A conformal image of the disc, of degree 9

The region is the image of |z| < 1 under f = z + z²/4 + z⁶/48 + z⁹/72. Bound the lowest eigenvalue λ of the continuum −∇² with a hard wall.

Bounds are rounded outwards (lower ones down, upper ones up). Gaps and percentages come from the printed bounds.

Here f′ = 1 + z/2 + z⁵/8 + z⁸/8, and 1/2 + 1/8 + 1/8 ≤ 1, so Re f′ > 0 and f is one-to-one. Pulled back to the disc, with z = r exp(iθ), the problem is −∇²ψ = λ|f′|²ψ. The area is π(1 + 1/8 + 1/384 + 1/576) ≤ 1.12935π, so with j = 2.4048255…, Faber–Krahn gives λ ≥ j²/1.12935 ≥ 5.120. The trial state 1 − r² gives λ ≤ 1/(1/6 + 1/96 + 1/21504 + 1/63360) ≤ 5.646. The torsion function solves −∇²w₁ = |f′|² term by term:

source | term of w₁ | ∫source×w₁/π
1 | (1 − r²)/4 | 0.13555
r²/4 | (1 − r⁴)/64 | 0.01141
r¹⁰/64 | (1 − r¹²)/9216 | 0.00010
r¹⁶/64 | (1 − r¹⁸)/20736 | 0.00005
r × cos θ | (r − r³)/8 × cos θ | 1/96
r¹³/32 × cos 3θ | (r³ − r¹⁵)/6912 × cos 3θ | 1×10⁻⁷
r⁶/8 × cos 4θ | (r⁴ − r⁸)/384 × cos 4θ | 0.00001
r⁵/4 × cos 5θ | (r⁵ − r⁷)/96 × cos 5θ | 0.00003
r⁹/8 × cos 7θ | (r⁷ − r¹¹)/576 × cos 7θ | 2×10⁻⁶
r⁸/4 × cos 8θ | (r⁸ − r¹⁰)/144 × cos 8θ | 0.00001

The last column adds up to m₁ ≤ 0.15758. The disc with the same torsional rigidity πm₁ has a lower level (Kohler-Jobin), so λ ≥ j²/√(8m₁) ≥ 5.1507. Iterate −∇²wₙ₊₁ = |f′|²wₙ exactly, with mₙ = ∫|f′|²wₙ/π and m₀ = area/π. Then wₙ has the energy m₂ₙ₋₁/m₂ₙ, an upper bound, and the variance m₂ₙ₋₂/m₂ₙ − (m₂ₙ₋₁/m₂ₙ)². From below, Payne–Rayner's (∫ψ)² ≥ (4π/λ)∫ψ² gives λ²ⁿ⁺¹ ≥ 4/m₂ₙ, and Temple can use λ₂ ≥ 10.2, twice Faber–Krahn's bound (Krahn–Szegő).

n | m₂ₙ₋₁ | m₂ₙ | variance | Payne–Rayner | Temple | upper | Temple's gap/upper | time so far
1 | 0.1575796 | 0.02937280 | 9.67 | 5.1448 | 3.365 | 5.365 | 37% | 4 ms
2 | 0.005648738 | 0.001091854 | 0.14 | 5.1615 | 5.146 | 5.174 | 0.54% | 40 ms
3 | 0.0002112414 | 4.087617×10⁻⁵ | 0.0047 | 5.1634 | 5.16690 | 5.16784 | 0.018% | 0.2 s

The best mixtures of the first two, three and four iterates put λ in [5.155, 5.169], [5.167584, 5.167622] and [5.167619, 5.167620]. Against the last upper bound, Faber–Krahn is 0.92% too low, and Kohler-Jobin 0.33%.